How strongly can an electron–hole liquid bind?

Electrons of charge −1 and principal masses 1, 1 and 20 neutralize holes of charge 1 and principal masses 50, 50 and 500, in three dimensions, with Coulomb forces, in Hartree units. Both are fermions, whose numbers of flavours (spins and valleys, electrons first) are (4, 4), (6, 2), (8, 8), (12, 1) or (12, 8). We bound e, the least energy per hole over all numbers of particles.

The ratios of lower to upper bounds come from the printed numbers, and are rounded up.

Freeze one species, and let the other, with ν flavours and density ρ, move among them. By the Lieb–Thirring inequality its kinetic energy is at least K∫ρ^(5/3), with K = 0.3(6π²/(1.456ν))^(2/3)/m, where the geometric mean mass m is 2.715 for electrons and 107.8 for holes. Each step is rounded to the safe side.

Baxter's inequality bounds the whole Coulomb energy by −pΣ1/Dᵢ, Dᵢ being a moving particle's distance to the nearest frozen one, and p = 3. Add and subtract μ for each moving particle. Minimizing over ρ, the well (p/r − μ)₊ around each frozen particle costs at most w/√μ, with w = (π²/2)(0.6/K)^(3/2)p³. So e ≥ −μ − w/√μ.

Flavours | (4, 4) | (6, 2) | (8, 8) | (12, 1) | (12, 8)
electrons move: K | 0.5186 | 0.3957 | 0.3267 | 0.2493 | 0.2493
w | 165.9 | 248.8 | 331.7 | 497.5 | 497.5
best μ | 19.0 | 24.9 | 30.2 | 39.6 | 39.6
e ≥ | −57.1 | −74.8 | −90.6 | −119 | −119
holes move: K | 0.01306 | 0.02073 | 0.008228 | 0.03291 | 0.008228
w | 41491 | 20748 | 82970 | 10373 | 82970
best μ | 755 | 476 | 1200 | 300 | 1200
e ≥ | −2266 | −1427 | −3596 | −899 | −3596

Thomas–Fermi theory keeps the screening. By Teller's theorem its molecules lie above their separate atoms. For an atom of charge z, any screened potential zχ(br)/r with χ(0) = 1 gives E ≥ −1.6π(0.6/K)^(3/2)z^(5/2)I/√b − z²bJ/2, with I = ∫χ^(5/2)dy/√y and J = ∫χ′²dy. The best b turns that into −cz^(7/3)/K.

χ(y) | I, a Beta function | J | c ≤
(1 − y)⁵, cut at 1 | B(1/2, 27/2) = 0.4869 | 25/9 | 2.298
(1 − y)⁶, cut at 1 | B(1/2, 16) = 0.4466 | 36/11 | 2.291
(1 + y)^(−3/2) | B(1/2, 13/4) = 1.022 | 9/16 | 2.212
(1 + y)^(−4) | B(1/2, 19/2) = 0.5827 | 16/9 | 2.232

By the Lieb–Oxford inequality, exchange and correlation gain at most 1.64∫ρ^(4/3). A share x of the kinetic energy caps that at 1.64²/(4xK) for each moving particle. So e ≥ −a/(1 − x) − s/x, which at best is −(√a + √s)², with the atoms' a = 2.212/K and s = 0.6724/K. Finally, split H = (T₁ + θV) + (T₂ + (1 − θ)V) to use both kinetic energies. Bounds −A and −B go with the coupling's square, so e ≥ −θ²A − (1 − θ)²B, or −AB/(A + B) at best.

Flavours | (4, 4) | (6, 2) | (8, 8) | (12, 1) | (12, 8)
electrons move: a | 4.266 | 5.591 | 6.771 | 8.873 | 8.873
s | 1.297 | 1.700 | 2.059 | 2.698 | 2.698
e ≥ | −10.3 | −13.5 | −16.3 | −21.4 | −21.4
holes move: a | 169.4 | 106.8 | 268.9 | 67.22 | 268.9
s | 51.49 | 32.44 | 81.73 | 20.44 | 81.73
e ≥ | −408 | −257 | −648 | −162 | −648
electrons' θ, by Teller | 0.98 | 0.95 | 0.98 | 0.88 | 0.97
e ≥, both, by Baxter | −55.7 | −71.1 | −88.4 | −106 | −116
e ≥, both, by Teller | −10.1 | −12.9 | −16.0 | −19.0 | −20.8

From above, distant excitons with a spherical 1s orbital and the direction-averaged reduced mass 750/523 give e ≤ −0.7170. Fermi seas at hole density n give tn^(2/3) − un^(1/3), or −u²/(4t) at best.

Flavours | (4, 4) | (6, 2) | (8, 8) | (12, 1) | (12, 8)
t, kinetic | 0.6832 | 0.5352 | 0.4304 | 0.3627 | 0.3310
u, exchange | 1.016 | 1.091 | 0.8071 | 1.175 | 0.7578
e ≤, seas | −0.377 | −0.555 | −0.378 | −0.951 | −0.433
best lower/best upper | 14.1 | 18.0 | 22.4 | 20.0 | 29.1

So the matter is stable, and its binding is known to within a factor that runs from 14.1 to 29.1.